Casimir bounds for Cr₁₂ as a ring of 12 with second-neighbour bonds

All 12 sites are Cr³⁺ (s = 3/2). H = Σ J Sᵢ·Sⱼ over 24 bonds (model values, cm⁻¹):
J = 16 on 1–2, 1–12, 2–3, 3–4, 4–5, 5–6, 6–7, 7–8, 8–9, 9–10, 10–11, 11–12
J = 6 on 1–3, 1–11, 2–4, 2–12, 3–5, 4–6, 5–7, 6–8, 7–9, 8–10, 9–11, 10–12
Bound E₀, the lowest of its 1.7×10⁷ energies, by splitting H into solvable pieces.

Bounds are rounded outwards (lower ones down, upper ones up). Gaps, the slack and its shares come from the printed numbers.

If H is a sum of pieces, E₀ is at least the sum of their lowest eigenvalues. S(A) sums the spins on the sites A, so S(A)² = Σ s(s+1) + 2Σ Sᵢ·Sⱼ. Two such spins of sizes a and b, coupled to c (written a ⊗ b → c), have S(A)·S(B) = [c(c+1) − a(a+1) − b(b+1)]/2. Images are under the 24 symmetries generated by (2 12)(3 11)(4 10)(5 9)(6 8) and (1 2 3 4 5 6 7 8 9 10 11 12).

Minimizing each bond, E₀ ≥ −12×16×(3/2)×(3/2 + 1) − 12×6×(3/2)×(3/2 + 1) = −990. That would need S₁·S(2,3,11,12) = −4×3.75 = −15, below its minimum −10.5.

A star is a site with some of its neighbours. A linear program shares the couplings among stars:
  3 S₁·S(2,3,11,12) ≥ −3×(3/2)×(6 + 1) = −31.5 [12 images]
  5 S₁·S(2,12) ≥ −5×(3/2)×(3 + 1) = −30 [12 images]
Pairs in several pieces get their full J: 2×5 + 2×3 = 16 on 1–2; 2×3 = 6 on 1–3 (and pairs equivalent by symmetry). So E₀ ≥ −12×31.5 − 12×30 = −738. No weights do better: ⟨Sᵢ·Sⱼ⟩ = −3 on 1–2, 1–12, 2–3, 3–4, 4–5, 5–6, 6–7, 7–8, 8–9, 9–10, 10–11, 11–12; −2.25 on 1–3, 1–11, 2–4, 2–12, 3–5, 4–6, 5–7, 6–8, 7–9, 8–10, 9–11, 10–12 obeys all such inequalities at this energy. But it makes S(1,2,3)² = 11.25 + 2×(−2×3 − 2.25) = −5.25, below its minimum 0.75.

Adding triangles:
  2 S₁·S(2,12) ≥ −2×(3/2)×(3 + 1) = −12 [12 images]
  3 S(1,2,3)² ≥ 3×(1/2)×(3/2) = 2.25 [12 images]
Pairs in several pieces get their full J: 2×6 + 2×2 = 16 on 1–2 (and pairs equivalent by symmetry). Subtract the squares' s(s+1) terms, 108×3.75 = 405. So E₀ ≥ −12×12 + 12×2.25 − 405 = −522. Bicliques such as S(1,2)·S(3,12) gain nothing.

S(A)², S(B)² and S(A)·S(B) commute, so mixed pieces are solvable too, bonded or not:
  3.35 S(1,2)·S(3,12) + 3.35 S(1,2)² + 0.55 S(3,12)² is least at 2 ⊗ 3 → 1: 3.35×(−8) + 3.35×6 + 0.55×12 = −0.1 [12 images]
  −0.55 S(1,2)·S(4,11) + 0.5 S(1,2)² is least at 1 ⊗ 3 → 4: −0.55×3 + 0.5×2 = −0.65 [12 images]
  0.8 S₁·S(2,12) + 0.2 S(2,12)² is least at 3/2 ⊗ 3 → 3/2: 0.8×(−6) + 0.2×12 = −2.4 [12 images]
Pairs in several pieces get their full J: 6.7 + 2×3.35 + 1 + 2×0.8 = 16 on 1–2; 2×3.35 + 0.4 − 2×0.55 = 6 on 1–3; 1.1 − 2×0.55 = 0 on 1–4 (and pairs equivalent by symmetry). Subtract the squares' s(s+1) terms, 110.4×3.75 = 414. So E₀ ≥ −12×0.1 − 12×0.65 − 12×2.4 − 414 = −451.8.

Any state's mean energy bounds E₀ from above. A collinear state with 2, 4, 6, 8, 10, 12 down frustrates 1–3, 1–11, 2–4, 2–12, 3–5, 4–6, 5–7, 6–8, 7–9, 8–10, 9–11, 10–12 and gives −12×36 + 12×13.5 = −270. In a coupled state Sᵢ acts as gᵢS(A) (projection theorem), with g = 1 at first. Joining A to B adds the energy K times the product S(A)·S(B), where K = Σ J gᵢgⱼ over the bonds between them:
  Align S(1,3) to 3: g = 1/2, inner bonds 6×2.25 = 13.5.
  Align S(10,12) to 3: g = 1/2, inner bonds 6×2.25 = 13.5.
  S(10,12) with S₁₁, 3 ⊗ 3/2 → 3/2: product (3.75 − 12 − 3.75)/2 = −6, K = 2×16×(1/2) = 16, energy −96; g scales by (12 − 6)/3.75 = 8/5 and −3/5.
  S₈ with S(10,11,12), 3/2 ⊗ 3/2 → 3: product (12 − 3.75 − 3.75)/2 = 2.25, K = 6×(4/5) = 4.8, energy 10.8; g scales by 1/2 and 1/2.
  S(8,10,11,12) with S₉, 3 ⊗ 3/2 → 3/2: product (3.75 − 12 − 3.75)/2 = −6, K = 16×(1/2) + 16×(2/5) + 6×(−3/10) = 12.6, energy −75.6; g scales by (12 − 6)/3.75 = 8/5 and −3/5.
  S₆ with S(8…12), 3/2 ⊗ 3/2 → 3: product (12 − 3.75 − 3.75)/2 = 2.25, K = 6×(4/5) = 4.8, energy 10.8; g scales by 1/2 and 1/2.
  S(6,8…12) with S₇, 3 ⊗ 3/2 → 3/2: product (3.75 − 12 − 3.75)/2 = −6, K = 16×(1/2) + 16×(2/5) + 6×(−3/10) = 12.6, energy −75.6; g scales by (12 − 6)/3.75 = 8/5 and −3/5.
  S₄ with S(6…12), 3/2 ⊗ 3/2 → 3: product (12 − 3.75 − 3.75)/2 = 2.25, K = 6×(4/5) = 4.8, energy 10.8; g scales by 1/2 and 1/2.
  S(4,6…12) with S₅, 3 ⊗ 3/2 → 3/2: product (3.75 − 12 − 3.75)/2 = −6, K = 16×(1/2) + 16×(2/5) + 6×(−3/10) = 12.6, energy −75.6; g scales by (12 − 6)/3.75 = 8/5 and −3/5.
  S(1,3) with S₂, 3 ⊗ 3/2 → 3/2: product (3.75 − 12 − 3.75)/2 = −6, K = 2×16×(1/2) = 16, energy −96; g scales by (12 − 6)/3.75 = 8/5 and −3/5.
  S(1,2,3) with S(4…12), 3/2 ⊗ 3/2 → 0: product (0 − 3.75 − 3.75)/2 = −3.75, K = 6×(−192/625)×(4/5) + 16×(256/625)×(4/5) + 2×6×(−3/5)×(4/5) + 6×(−3/5)×(256/625) + 16×(4/5)×(4/5) = 21168/3125, energy −25.4016.
So E₀ ≤ 2×13.5 − 2×96 + 3×10.8 − 3×75.6 − 25.4016 = −384.8016, with S = 0.

method | certified E₀ | relative gap to −428.16
24 bonds | ≥ −990.00 | 131%
+ 132 stars | ≥ −738.00 | 72%
+ 12 triangles | ≥ −522.00 | 22%
+ 12 bicliques | ≥ −522.00 | 22%
36 pieces as above | ≥ −451.80 | 5.5%
best mixed pieces found on pairs, ≤ 6 connected sites, stars or bicliques (<0.1 s) | ≥ −449.52 | 5.0%
SDP, ⟨O†O⟩ ≥ 0 for O linear in the spins (6 moments, <0.1 s) | ≥ −495.01 | 16%
SDP, O quadratic (126 moments, 0.1 s) | ≥ −437.61 | 2.2%
collinear | ≤ −270.00 | 37%
coupled | ≤ −384.80 | 10%
matrix-product state (80 multiplets kept, S = 0, 1 s) | ≤ −428.16 | 0

Uncertified ⟨Sᵢ·Sⱼ⟩, averaged over images, in the matrix-product state (coupled state in brackets): −2.66 (−2.65) on 1–2, 1.14 (1.73) on 1–3. The last split's slack, −428.16 + 451.8 = 23.64, divides among its pieces by how far their means in that state (from unrounded correlations) exceed their minima:
piece | mean | minimum | share with images
−0.55 S(1,2)·S(4,11) + 0.5 S(1,2)² | 0.39 | −0.65 | 53%
3.35 S(1,2)·S(3,12) + 3.35 S(1,2)² + 0.55 S(3,12)² | 0.72 | −0.1 | 42%
0.8 S₁·S(2,12) + 0.2 S(2,12)² | −2.296 | −2.4 | 5%